Ising model on the lattice of corner-sharing octahedra, with J₁, J₂ and J₃

The infinite lattice of corner-sharing octahedra consists of the integer points (x, y, z) with exactly one odd coordinate, with metric R² = x² + y² + z². Each site has a spin σ = ±1, and H = Σ J σᵢσⱼ, counting each pair once, with couplings labelled by symmetry class.

class | R² | example | pairs per site
1 | 2 | (1,0,0) to (0,1,0) | 4
2 | 4 | (0,1,0) to (2,1,0), ends share 2 class-1 neighbours | 2
3 | 6 | (2,1,0) to (0,0,1) | 8

Bound the ground-state energy per site, E₀, for (J₁, J₂, J₃) = (2, 1, 1), (−4, −1, 2), (3, −1, −1), (−3, 1, 1) and (3, 1, −1).

With spatial averages C = ⟨σᵢσⱼ⟩, the energy per site is E = 4J₁C₁ + 2J₂C₂ + 8J₃C₃. An inequality that holds in every state of a small cluster can be averaged over all the cluster's symmetry images. That makes it a linear constraint on these moments in any configuration, periodic or not. Below, a, b, c, … are the values on a cluster's sites, in order, and brackets give the classes of their pairs. Each step adds a constraint that the last optimum violates, and minimizes E again. The steps were picked from a wider search, with the final certificate known.

For (2, 1, 1), E = 8C₁ + 2C₂ + 8C₃. Term by term, E ≥ −18 at the moments (C₁, C₂, C₃) = (−1, −1, −1).
On the equilateral triangle a (1,2,0), b (0,0,1), c (2,1,2) [all pairs in class 3], ⟨(a+b+c)²⟩ = 3 + 6C₃ ≥ 1, as the sum is odd, so L₁ = 1 + 3C₃ ≥ 0. It was −2 at the last optimum; now linear programming gives E ≥ −38/3 at (−1, −1, −1/3).
On the equilateral triangle a (1,0,0), b (0,1,0), c (0,0,1) [all pairs in class 1], (a+b+c)² ≥ 1 gives L₂ = 1 + 3C₁ ≥ 0. It was −2; now E ≥ −22/3 at (−1/3, −1, −1/3).
On (1,0,0), (0,1,0), (2,1,0) [ab, ac in class 1; bc in 2], (a+b+c)² ≥ 1 gives L₃ = 1 + 2C₁ + C₂ ≥ 0. It was −2/3; now E ≥ −6 at (−1/3, −1/3, −1/3).
On a (1,0,0), b (0,1,0), c (2,1,0), d (0,0,1), e (2,0,1) [ab, ac, ad, ae, bd, ce in 1; bc, de in 2; be, cd in 3], ⟨(a+b+c+d+e)²⟩ = 5 + 12C₁ + 4C₂ + 4C₃ ≥ 1, so L₄ = 1 + 3C₁ + C₂ + C₃ ≥ 0. It was −2/3; now E ≥ −14/3 at (−1/3, 1/3, −1/3).
The certificate is E + 14/3 = 2L₁ + (2/3)L₂ + 2L₄, in which no term is negative. From above, a search of periodic cells suggests σ = −1 only at (1,0,0), (0,0,1), (0,0,3), with periods (2,2,0), (2,0,2), (0,2,2) (6-site cell). Per cell 16 of 24, 4 of 12 and 32 of 48 pairs are antiparallel, which matches the optimum, so E₀ = −14/3.
Relative to the ordering energy (a uniformly random configuration’s energy minus this one’s), 14/3, the gap went 286%, 171%, 57%, 29%, 0, and dropping one constraint reopens it to 86% (L₁), 9.5% (L₂) or 29% (L₄). For general couplings the multipliers are (8J₃ − 2J₂)/3 on L₁, (4J₁ − 6J₂)/3 on L₂ and 2J₂ on L₄. Varying J₂ alone, the proof holds for 0 ≤ J₂ ≤ 4/3. Below 0 the structure is beaten by σ = −1 only where y ≡ 1 mod 2 (3-site cell), with moments (−1/3, 1, −1/3).

For (−4, −1, 2), E = −16C₁ − 2C₂ + 16C₃. With L₁ to L₄, E ≥ −70/3 at (1, 1, −1/3).
On (1,0,0), (2,1,0), (0,0,1) [ab, ac in 1; bc in 3], (b+c−a)² ≥ 1 gives L₅ = 1 − 2C₁ + C₃ ≥ 0. It was −4/3; now E ≥ −38/3 at (1/3, 1, −1/3).
On (0,1,0), (2,1,0), (0,0,1) [ac in 1; ab in 2; bc in 3], (b+c−a)² ≥ 1 gives L₆ = 1 − C₁ − C₂ + C₃ ≥ 0. It was −2/3; now E ≥ −34/3 at (1/3, 1/3, −1/3).
The certificate is E + 34/3 = (7/3)L₁ + 7L₅ + 2L₆. Take σ = −1 only where z ≡ 0, 1 mod 4 (6-site cell). Per cell 8 of 24, 4 of 12 and 32 of 48 pairs are antiparallel, which matches the optimum, so E₀ = −34/3.
Relative to the ordering energy, 34/3, the gap went 106%, 12%, 0, and dropping one constraint reopens it to 41% (L₁), 82% (L₅) or 12% (L₆). For general couplings the multipliers are (2J₁ + J₂ + 8J₃)/3 on L₁, J₂ − 2J₁ on L₅ and −2J₂ on L₆. Varying J₂ alone, the proof holds for −8 ≤ J₂ ≤ 0. Below −8 the structure is beaten by σ = −1 only where y ≡ 1 mod 2 (3-site cell), with moments (−1/3, 1, −1/3). Above 0 it is beaten by σ = −1 only where 2x + 2y + z ≡ 0, 1, 3, 4 mod 8 (12-site cell), with moments (1/3, −1/3, −1/3).

For (3, −1, −1), E = 12C₁ − 2C₂ − 8C₃. With L₁ to L₆, E ≥ −14 at (−1/3, 1, 1).
On (2,1,0), (1,2,0), (0,0,1) [ab in 1; ac, bc in 3], (a+b−c)² ≥ 1 gives L₇ = 1 + C₁ − 2C₃ ≥ 0. It was −4/3; now E ≥ −26/3 at (−1/3, 1, 1/3).
On the sites of L₆, (a−b+c)² ≥ 1 gives L₈ = 1 + C₁ − C₂ − C₃ ≥ 0. It was −2/3; now E ≥ −22/3 at (−1/3, 1/3, 1/3).
The certificate is E + 22/3 = (7/3)L₂ + 3L₇ + 2L₈. Take σ = +1 only where 2x + z ≡ 0 mod 4 (6-site cell). Per cell 16 of 24, 4 of 12 and 16 of 48 pairs are antiparallel, which matches the optimum, so E₀ = −22/3.
Relative to the ordering energy, 22/3, the gap went 91%, 18%, 0, and dropping one constraint reopens it to 16% (L₂), 55% (L₇) or 18% (L₈). As C₃ = 1/3 + (1/6)L₂ − (1/2)L₇, any configuration within ε of E₀ has 1/3 − (1/6)ε ≤ C₃ ≤ 1/3 + (1/14)ε.

For (−3, 1, 1), E = −12C₁ + 2C₂ + 8C₃. With L₁ to L₈, E ≥ −26/3 at (1/3, −1, −1/3).
On the sites of L₃, (b+c−a)² ≥ 1 gives L₉ = 1 − 2C₁ + C₂ ≥ 0. It was −2/3; now E ≥ −22/3 at (1/3, −1/3, −1/3).
The certificate is E + 22/3 = (4/3)L₁ + 4L₅ + 2L₉. Take σ = −1 only where 2x + 2y + z ≡ 0, 1, 3, 4 mod 8 (12-site cell). Per cell 16 of 48, 16 of 24 and 64 of 96 pairs are antiparallel, which matches the optimum, so E₀ = −22/3.
Relative to the ordering energy, 22/3, the gap went 18%, 0, and dropping one constraint reopens it to 21% (L₁), 24% (L₅) or 18% (L₉). The simpler choice of σ = −1 only where z ≡ 0, 1 mod 4 (6-site cell) has moments (1/3, 1/3, −1/3), so the certificate's nonzero term is L₉ = 2/3, and it lies 2·(2/3) = 4/3 above the lower bound.

For (3, 1, −1), E = 12C₁ + 2C₂ − 8C₃. With L₁ to L₉, E ≥ −22/3 at (−1/3, −1/3, 1/3).
The certificate is E + 22/3 = (4/3)L₂ + 2L₃ + 4L₇. Take σ = −1 only at (0,0,−1), (0,1,0), (0,3,0), (0,0,1), (1,0,2), (1,2,2), with periods (2,2,0), (2,−2,0), (2,0,4) (12-site cell). Per cell 32 of 48, 16 of 24 and 32 of 96 pairs are antiparallel, which matches the optimum, so E₀ = −22/3.
Relative to the ordering energy, 22/3, dropping one constraint reopens the gap to 2.3% (L₂) or 73% (L₇). Dropping just L₃ costs nothing. As C₂ = −1/3 − (2/3)L₂ + L₃, any configuration within ε of E₀ has −1/3 − (1/2)ε ≤ C₂ ≤ −1/3 + (1/2)ε.

The searches whose results were kept took 1 s.